Bosons at fillings 2/3, 2 and 6 of the lowest Landau level, with V₀ = 1, V₂ = 0.1, V₄ = 1 and V₆ = 0.3

Spinless bosons on the infinite plane are confined to the lowest Landau level, with ν particles per flux quantum. A pair with relative angular momentum m costs Vₘ, with V₀ = 1, V₂ = 0.1, V₄ = 1 and V₆ = 0.3, and all others zero. We bound e, the least energy per particle, in this projected model.

Bounds are rounded outwards: lower ones down, and upper ones (the trial states' energies) up. Gaps and percentages come from the printed numbers.

The guiding centres Rⱼ have a structure factor s = ⟨|Σⱼ exp(ik·Rⱼ)|²⟩/N ≥ 0, averaged over angles and without the mean density's peak. Write x = k² and [f] = ∫s f exp(−x/2) dx. A particle has on average aₘ = 2ν − 2(−1)ᵐ + [Lₘ] ≥ 0 partners of relative angular momentum m, with Laguerre's Lₘ(x). The statistics make aₘ = 0 for odd m. With U = L₀ + 0.1L₂ + L₄ + 0.3L₆ = 12/5 − 6x + (53/10)x² − (5/3)x³ + (11/48)x⁴ − (3/200)x⁵ + (1/2400)x⁶, e = ½ΣVₘaₘ = 2.4ν − 2.4 + [U]/2. Since s ≥ 0, any W ≤ U has [W] ≤ [U]. A certificate is a W whose moment the constraints bound from below. Interval arithmetic proves each inequality for all x > 0.

ν = 2/3.
W = 0.658L₀ − 0.187L₁ − 0.048L₃ + 0.977L₄ − 0.008L₅ + 0.296L₆ = 1.688 − 5.313x + 10.078x²/2 − 9.7x³/6 + 5.377x⁴/24 − 1.768x⁵/120 + 0.296x⁶/720 ≤ U

x | 0.5 | 1 | 2 | 3.6 | 6.8 | 10 | 14.7
U | 0.531 | 0.248 | 1.480 | 2.056 | −4.287 | 14.07 | 374
W | 0.103 | 0.007 | 1.424 | 2.056 | −4.304 | 13.99 | 374

So [W] = 4.348 − 3.376ν + 0.658a₀ + 0.977a₄ + 0.296a₆, and e ≥ −0.8 + 1573/1500 = 373/1500.

ν = 2.
W = 0.42L₁ − 0.39L₃ + 0.43L₄ − 0.34L₅ + 0.01L₇ = 0.13 + 0.66x − 1.78x²/2 + 1.72x³/6 − 0.92x⁴/24 + 0.13x⁵/120 + 0.07x⁶/720 − 0.01x⁷/5040 ≤ U

x | 0.5 | 0.8 | 2 | 4 | 6.6 | 10 | 14.1
U | 0.531 | 0.228 | 1.480 | 1.547 | −4.065 | 14.07 | 272
W | 0.271 | 0.220 | −0.389 | −1.462 | −4.083 | 6.778 | 269

So [W] = 1.46 − 0.26ν + 0.43a₄, and e ≥ 2.4 + 0.47 = 2.87.

ν = 6.
W = 0.41L₁ − 0.39L₃ + 0.43L₄ − 0.34L₅ = 0.11 + 0.74x − 1.99x²/2 + 2.07x³/6 − 1.27x⁴/24 + 0.34x⁵/120 ≤ U

x | 0.5 | 0.8 | 2 | 4 | 6.6 | 10 | 14
U | 0.531 | 0.228 | 1.480 | 1.547 | −4.065 | 14.07 | 257
W | 0.271 | 0.221 | −0.386 | −1.415 | −4.087 | 7.177 | 253

So [W] = 1.5 − 0.22ν + 0.43a₄, and e ≥ 12 + 0.09 = 12.09.

From above, a condensate with one vortex in each cell of area 2π has e = νΣU(G²) exp(−G²/2), over all reciprocal vectors. The triangular lattice's first shells, of six each, have G² = 4π/√3 times 1, 3 and 4, where U = −4.450, 7657 and 66250. The table sums all shells, unrounded. Laughlin's 1/p state has aₘ = 0 for m < p, so its energy is at most the largest that the constraints then allow.

State | ν = 2/3 | ν = 2 | ν = 6
triangular vortex lattice | 1.84 | 5.51 | 16.52
square vortex lattice | 2.06 | 6.16 | 18.47
domains of Laughlin's 1/2 and a vortex lattice | 2.22 (lattice at ν = 3/4) | 6.07 (lattice at ν = 9/4) | –

Optimized lower bounds follow, first from the pair constraints up to a given m, and last with one group of them left out.

Constraints | ν = 2/3 | ν = 2 | ν = 6 | Time
m ≤ 6 | 0.25 | 2.98 | 12.21 | 0.03 s
m ≤ 7 | 0.25 | 2.98 | 12.21 | 0.03 s
m ≤ 11 | 0.40 | 3.75 | 13.91 | 0.05 s
m ≤ 15 | 0.47 | 3.75 | 13.94 | 0.08 s
m ≤ 19 | 0.47 | 3.79 | 13.97 | 0.1 s
m ≤ 19 without the statistics' zeros | 0 | 1.79 | 8.96 | –
m ≤ 19 without aₘ ≥ 0 | −0.98 | 2.07 | 11.24 | –

With gaps relative to the best trial energy:
At ν = 2/3, 0.47 ≤ e ≤ 1.84 (74%).
At ν = 2, 3.79 ≤ e ≤ 5.51 (31%).
At ν = 6, 13.97 ≤ e ≤ 16.52 (15%).

The first amplitudes at the relaxations' optima are uncertified, and 0 means under 0.0005.

m | 0 | 2 | 4 | 6
ν = 2/3: aₘ with pair constraints | 0.46 | 4.94 | 0 | 0
in the best trial state | 1.55 | 4.09 | 0 | 5.71
ν = 2: aₘ with pair constraints | 5.10 | 12.33 | 0 | 4.18
in the best trial state | 4.64 | 12.26 | 0 | 17.14
ν = 6: aₘ with pair constraints | 19.67 | 34.90 | 0 | 15.99
in the best trial state | 13.92 | 36.79 | 0 | 51.43